A quantum dot of 18 unit cubes in three layers

Layer 1:
· · · · · ·
· · · A · ·
· · B C · ·
· · · D · ·

Layer 2:
· · E F · ·
· · G H I J
K L M N O ·
· P · Q · ·

Layer 3:
· · · · · ·
· · · · · ·
· · · R · ·
· · · · · ·

Layers are stacked along z, with x to the right and y up the page. Bound the lowest eigenvalue λ of the continuum −∇² in the union of A to R, with ψ = 0 on its surface. How much does λ rise when one cube is removed?

Bounds, including those on each rise, are rounded outwards (lower ones down, upper ones up). Gaps and rises come from the printed bounds.

Enlarging the dot lowers λ, so the enclosing 6×4×3 box gives λ ≥ π²(1/36 + 1/16 + 1/9) ≥ 1.987. The ball of the same volume 18, with a radius just under 1.6258, lies lower too (Faber–Krahn), so λ ≥ π²/1.6258² ≥ 3.733. Along a wall-to-wall chord of length ℓ, the kinetic energy is at least π²/ℓ² per unit probability. Summed over the axis-parallel chords through a point, 1/ℓ² is 1/25 + 1/16 + 1/9 = 769/3600 in N; 1/16 + 1/16 + 1/4 = 3/8 in H; 1/25 + 1/9 + 1/4 = 361/900 in M; 1/9 + 1/9 + 1/4 = 17/36 in C; 1/16 + 1/9 + 1 = 169/144 in G; 1/25 + 1/4 + 1 = 129/100 in L and O; and no less in A, B, D, E, F, I, J, K, P, Q and R. So λ ≥ 769π²/3600 ≥ 2.108.

A plane section, which costs at least its own lowest level (certified separately), can replace two of the chords. Each cube then pays for its section and for the chord normal to it.

normal | sections and their lower bounds | a cheapest cube | λ ≥
x | ACDFHNQR 3.20; BEGM 9.35; IO, LP 12.33; J, K 19.73 | N: 3.20 + π²/25 | 3.59
y | BCKLMNOR 4.14; AGHIJ 8.03; DQ, EF 12.33; P 19.73 | N: 4.14 + π²/16 | 4.75
z | EFGHIJKLMNOPQ 2.50; ABCD 8.10; R 19.73 | N: 2.50 + π²/9 | 3.59

The inscribed 1×3×2 box ACDHNQ gives λ ≤ 49π²/36 ≤ 13.44. A better trial state mixes the normalized ground states of four boxes, each extended by zero: u₁ on ACDHNQ (1×3×2, level 13.44), u₂ on GHIMNO (3×2×1, level 13.44), u₃ on BCMN (2×1×2, level 14.81) and u₄ on FHNQ (1×4×1, level 20.36). Where they overlap, (∫uᵢuⱼ, ∫∇uᵢ·∇uⱼ) is (0.348, 1.63) for u₁u₂; (0.429, 2.60) for u₁u₃; (0.535, 6.92) for u₁u₄; (0.291, 1.77) for u₂u₃; (0.608, 7.04) for u₂u₄; (0.209, 1.15) for u₃u₄. These are rounded to the safe side, and ψ = 10u₁ + 9u₂ + 6u₃ − 2u₄ has ∫ψ² ≥ 318.244 and ∫|∇ψ|² ≤ 3285.96, so λ ≤ 10.33.

Hersch's method gives each shared face its own number p, and adds p∫ψ² over that face to the energy on one side and −p∫ψ² on the other, which changes nothing in total. Each cube then separates into intervals with these Robin coefficients at their ends (∞ at walls), and λ is at least the lowest cube's level. The table gives each interval's two coefficients and its ground state, with rounded constants and coordinates measured within the cube, and adds up the exact levels, each rounded down.

cube | x ends: ground state | y | z | level ≥
A | (∞, ∞): sin(πx) | (−0.9, ∞): sin(0.542(1−y)) | (∞, −1.7): sinh(1.55z) | 9.86 + 0.29 − 2.42 = 7.73
B | (∞, −1.5): sinh(1.29x) | (∞, ∞): sin(πy) | (∞, −1.2): sinh(0.790z) | −1.66 + 9.86 − 0.63 = 7.57
C | (1.5, ∞): sin(2.17(1−x)) | (1.9, 0.9): cos(1.46y − 0.91) | (∞, −0.8): sin(0.759z) | 4.72 + 2.14 + 0.57 = 7.43
D | (∞, ∞): sin(πx) | (∞, −1.9): sinh(1.80y) | (∞, −0.7): sin(0.921z) | 9.86 − 3.24 + 0.84 = 7.46
E | (∞, −1.2): sinh(0.790x) | (−1.5, ∞): sinh(1.29(1−y)) | (∞, ∞): sin(πz) | −0.63 − 1.66 + 9.86 = 7.57
F | (1.2, ∞): sin(2.09(1−x)) | (−2.6, ∞): sinh(2.57(1−y)) | (∞, ∞): sin(πz) | 4.37 − 6.61 + 9.86 = 7.62
G | (∞, −1.2): sinh(0.790x) | (−1.3, 1.5): sinh(1.28(1−y) + 1.3) | (∞, ∞): sin(πz) | −0.63 − 1.66 + 9.86 = 7.57
H | (1.2, 2): cos(1.56x − 0.65) | (−0.7, 2.6): sin(0.221(1−y) + 0.085) | (1.7, ∞): sin(2.22(1−z)) | 2.44 + 0.04 + 4.94 = 7.42
I | (−2, 3.5): sinh(1.98(1−x) + 0.64) | (−0.4, ∞): sin(1.26(1−y)) | (∞, ∞): sin(πz) | −3.92 + 1.59 + 9.86 = 7.53
J | (−3.5, ∞): sinh(3.49(1−x)) | (∞, ∞): sin(πy) | (∞, ∞): sin(πz) | −12.21 + 9.86 + 9.86 = 7.51
K | (∞, −3.5): sinh(3.49x) | (∞, ∞): sin(πy) | (∞, ∞): sin(πz) | −12.21 + 9.86 + 9.86 = 7.51
L | (3.5, −2.9): sinh(2.90x + 1.2) | (3.5, ∞): sin(2.52(1−y)) | (∞, ∞): sin(πz) | −8.41 + 6.34 + 9.86 = 7.79
M | (2.9, −1.3): sinh(1.21x + 0.44) | (∞, 1.3): sin(2.12y) | (1.2, ∞): sin(2.09(1−z)) | −1.46 + 4.49 + 4.37 = 7.40
N | (1.3, 2.4): cos(1.64x − 0.67) | (2.5, 0.7): sin(1.48y + 0.53) | (0.8, 3.5): sin(1.60(1−z) + 0.43) | 2.69 + 2.18 + 2.57 = 7.44
O | (−2.4, ∞): sinh(2.36(1−x)) | (∞, 0.4): sin(1.79y) | (∞, ∞): sin(πz) | −5.56 + 3.20 + 9.86 = 7.50
P | (∞, ∞): sin(πx) | (∞, −3.5): sinh(3.49y) | (∞, ∞): sin(πz) | 9.86 − 12.21 + 9.86 = 7.51
Q | (∞, ∞): sin(πx) | (∞, −2.5): sinh(2.46y) | (0.7, ∞): sin(1.92(1−z)) | 9.86 − 6.08 + 3.68 = 7.46
R | (∞, ∞): sin(πx) | (∞, ∞): sin(πy) | (−3.5, ∞): sinh(3.49(1−z)) | 9.86 + 9.86 − 12.21 = 7.51

Hence λ ≥ 7.40, set by M, which beats the planes' 4.75. Subdividing tightens this. Each row below uses the optimal p on its grid for the lower bound, and Rayleigh–Ritz with piecewise triquadratic functions for the upper one. Graded parts grow as 1:3:5 from both ends.

parts per side | numbers p | functions | lower | upper | gap/upper | time
1 | 23 | 47 | 7.47 | 8.77 | 15% | 9 ms
2 equal | 308 | 711 | 7.66 | 8.57 | 11% | 40 ms
4 equal | 2960 | 7343 | 8.00 | 8.47 | 5.5% | 0.6 s
4 graded | 2960 | 7343 | 8.13 | 8.43 | 3.6% | 0.5 s
6 graded | 10548 | 26807 | 8.25 | 8.41 | 1.9% | 4.3 s

Removing a cube can only raise λ. The same method encloses the new level, here for seven of the cubes, favouring the well-occupied ones, beside the (uncertified) probability that each held before. Rises are measured from [8.25, 8.41].

removed | probability | lower | upper | rise
C | 14% | 10.46 | 10.80 | 24% to 31%
G | 3.6% | 8.99 | 9.32 | 6.8% to 13%
H | 18% | 10.48 | 10.84 | 24% to 32%
I, which cuts off J | 1.7% | 8.56 | 8.88 | 1.7% to 7.7%
M, which cuts off KLP | 9.4% | 9.88 | 10.23 | 17% to 24%
N, which cuts off R | 39% | 12.98 | 13.31 | 54% to 62%
O | 2.5% | 8.83 | 9.13 | 4.9% to 11%